A particle in a polyiamond of 41 triangles

·· ▲A ▼B ▲C ▼D ▲E ·· ·· ·· ·· ··
·· ·· ▲F ▼G ▲H ▼I ▲J ▼K ▲L ·· ··
·· ·· ▼M ▲N ▼O ▲P ▼Q ▲R ▼S ·· ··
·· ·· ▲T ▼U ▲V ▼W ▲X ▼Y ▲Z ▼a ▲b
▼c ▲d ▼e ▲f ▼g ▲h ▼i ▲j ▼k ·· ··
·· ·· ·· ▼l ·· ▼m ▲n ▼o ·· ·· ··

These equilateral triangles of side 1 are joined along their common edges. Bound the lowest eigenvalue λ₁ of the continuum −∇² with hard walls. How much must be known about the higher levels?

Bounds are rounded outwards (lower ones down, upper ones up), and the tabulated levels μ are rounded down and Ritz values up. Gaps come from the printed bounds.

The area is 41√3/4, so Faber–Krahn gives λ₁ ≥ 1.023. Along the three lattice directions, chord lengths ℓ are at most (6, 5, 5) in W; (5, 5, 5) in U, V and g; (6, 5, 4) in H, O, P, X and i. Each chord costs at least π²/ℓ², |∇ψ|² is 2/3 of the three squared derivatives' sum, and no triangle, listed or not, has a smaller Σ1/ℓ² than the first, so λ₁ ≥ (2π²/3)(1/36 + 1/25 + 1/25) ≥ 0.7091.

Crouzeix–Raviart functions are linear on each triangle and match only at edge midpoints. Their lowest level μ obeys μu = 16u − 4s, where s sums u over the other edges of an edge's two triangles. By Collatz–Wielandt, the largest s/u for any positive u on the 50 inner edges bounds μ from below:

edge | u | s | s/u ≤
AB | 4 | 13 | 3.250
BC | 13 | 4 + 15 + 29 = 48 | 3.693
CD | 15 | 13 + 29 + 13 = 55 | 3.667
CG | 29 | 13 + 15 + 27 + 50 = 105 | 3.621
DE | 13 | 15 + 33 = 48 | 3.693
EI | 33 | 13 + 56 + 52 = 121 | 3.667
FG | 27 | 29 + 19 + 50 = 98 | 3.630
FM | 19 | 27 + 41 = 68 | 3.579
GH | 50 | 29 + 27 + 56 + 72 = 184 | 3.680
HI | 56 | 33 + 50 + 72 + 52 = 207 | 3.697
HO | 72 | 50 + 56 + 71 + 88 = 265 | 3.681
IJ | 52 | 33 + 56 + 36 + 66 = 191 | 3.674
JK | 36 | 52 + 66 + 14 = 132 | 3.667
JQ | 66 | 52 + 36 + 86 + 69 = 243 | 3.682
KL | 14 | 36 + 15 = 51 | 3.643
LS | 15 | 14 + 40 = 54 | 3.600
MN | 41 | 19 + 71 + 62 = 152 | 3.708
NO | 71 | 72 + 41 + 62 + 88 = 263 | 3.705
NU | 62 | 41 + 71 + 44 + 73 = 229 | 3.694
OP | 88 | 72 + 71 + 86 + 96 = 325 | 3.694
PQ | 86 | 66 + 88 + 96 + 69 = 319 | 3.710
PW | 96 | 88 + 86 + 90 + 91 = 355 | 3.698
QR | 69 | 66 + 86 + 40 + 64 = 256 | 3.711
RS | 40 | 15 + 69 + 64 = 148 | 3.700
RY | 64 | 69 + 40 + 76 + 52 = 237 | 3.704
TU | 44 | 62 + 26 + 73 = 161 | 3.660
Te | 26 | 44 + 17 + 32 = 93 | 3.577
UV | 73 | 62 + 44 + 90 + 74 = 270 | 3.699
VW | 90 | 96 + 73 + 74 + 91 = 334 | 3.712
Vg | 74 | 73 + 90 + 51 + 60 = 274 | 3.703
WX | 91 | 96 + 90 + 76 + 75 = 337 | 3.704
XY | 76 | 64 + 91 + 75 + 52 = 282 | 3.711
Xi | 75 | 91 + 76 + 60 + 51 = 278 | 3.707
YZ | 52 | 64 + 76 + 24 + 29 = 193 | 3.712
Za | 24 | 52 + 29 + 7 = 88 | 3.667
Zk | 29 | 52 + 24 + 29 = 105 | 3.621
ab | 7 | 24 | 3.429
cd | 5 | 17 | 3.400
de | 17 | 26 + 5 + 32 = 63 | 3.706
ef | 32 | 26 + 17 + 51 + 23 = 117 | 3.657
fg | 51 | 74 + 32 + 23 + 60 = 189 | 3.706
fl | 23 | 32 + 51 = 83 | 3.609
gh | 60 | 74 + 51 + 60 + 36 = 221 | 3.684
hi | 60 | 75 + 60 + 36 + 51 = 222 | 3.700
hm | 36 | 60 + 60 + 13 = 133 | 3.695
ij | 51 | 75 + 60 + 29 + 25 = 189 | 3.706
jk | 29 | 29 + 51 + 25 = 105 | 3.621
jo | 25 | 51 + 29 + 11 = 91 | 3.640
mn | 13 | 36 + 11 = 47 | 3.616
no | 11 | 25 + 13 = 38 | 3.455

So μ ≥ 16 − 4×193/52 = 15/13, from YZ. Liu's bound 1/λ₁ ≤ 1/μ + (0.1893h)² allows for what such functions miss on triangles of side h. With h = 1 it gives λ₁ ≥ 1.108. From above, take a continuous piecewise linear ψ with these values on the lattice with h = 1/2, where dots lie on the wall:

         ·   ·   ·   ·   ·
       ·   0   1   3   3   ·
     ·   ·   ·   5   7   6   ·   ·   ·
           ·   5  10  11  10   6   3   ·
         ·   4  10  15  16  13   9   3   ·
           ·   7  15  18  18  14   7   ·
             ·  11  18  20  18  11   ·   ·   ·
           ·   7  14  18  19  15   8   2   0   ·
 ·   ·   ·   4   9  14  16  15  11   5   ·   ·   ·
   ·   0   2   4   7  10  12  10   6   ·
     ·   ·   ·   2   ·   6   7   5   ·
               ·   ·   ·   3   3   ·
                 ·       ·   ·   ·

With Σψ² = 6557 and Σψψ′ = 17884 over neighbouring pairs, λ₁ ≤ 32(19671 − 17884)/(19671 + 17884) ≤ 1.523. On finer meshes, the same two methods give:

h | edges | μ | lower | upper | gap/upper | time
1/2 | 223 | 1.333 | 1.317 | 1.511 | 13% | 20 ms
1/4 | 938 | 1.3785 | 1.374 | 1.445 | 4.9% | 20 ms
1/8 | 3844 | 1.3964 | 1.395 | 1.422 | 1.9% | 0.1 s
1/16 | 15560 | 1.4036 | 1.403 | 1.414 | 0.78% | 1.1 s (also bounding λ₂ to λ₅)

The finest mesh also proves λ₂ ≥ ρ = 2.91. For a normalized trial state u of energy Λ < ρ and a field σ with div σ = −Λu, let η² = ∫|σ − ∇u|². Lehmann–Goerisch gives 1/λ₁ ≤ 1/Λ + ρη²/(Λ²(ρ − Λ)).

degree | triangles | η² | lower | upper Λ | gap/upper | time
2 | 164 | 0.0195 | 1.385 | 1.423 | 2.7% | 20 ms
4 | 164 | 0.00483 | 1.4022 | 1.4116 | 0.67% | 30 ms
2 | 340, graded | 0.00262 | 1.4057 | 1.41084 | 0.36% | 20 ms
4 | 516, graded | 2.3×10⁻⁵ | 1.408507 | 1.4085521 | 0.0032% | 0.1 s

Keep degree 4 without grading, whose lowest Ritz values are 1.4116, 2.931, 3.932 and 4.828. With n states, ρ must bound level n + 1 and exceed the n-th of these.

n | source of ρ | ρ | λ₁ ≥ | gap/1.4116
1 | two equal discs (Krahn–Szegő) | 2.04 | 1.396 | 1.1%
1 | h = 1/2 | 2.72 | 1.4015 | 0.72%
1 | h = 1/4 | 2.85 | 1.4020 | 0.68%
1 | h = 1/16 | 2.91 | 1.4022 | 0.67%
2 | h = 1/16 | 3.90 | 1.4040 | 0.54%
4 | h = 1/16 | 6.11 | 1.4052 | 0.45%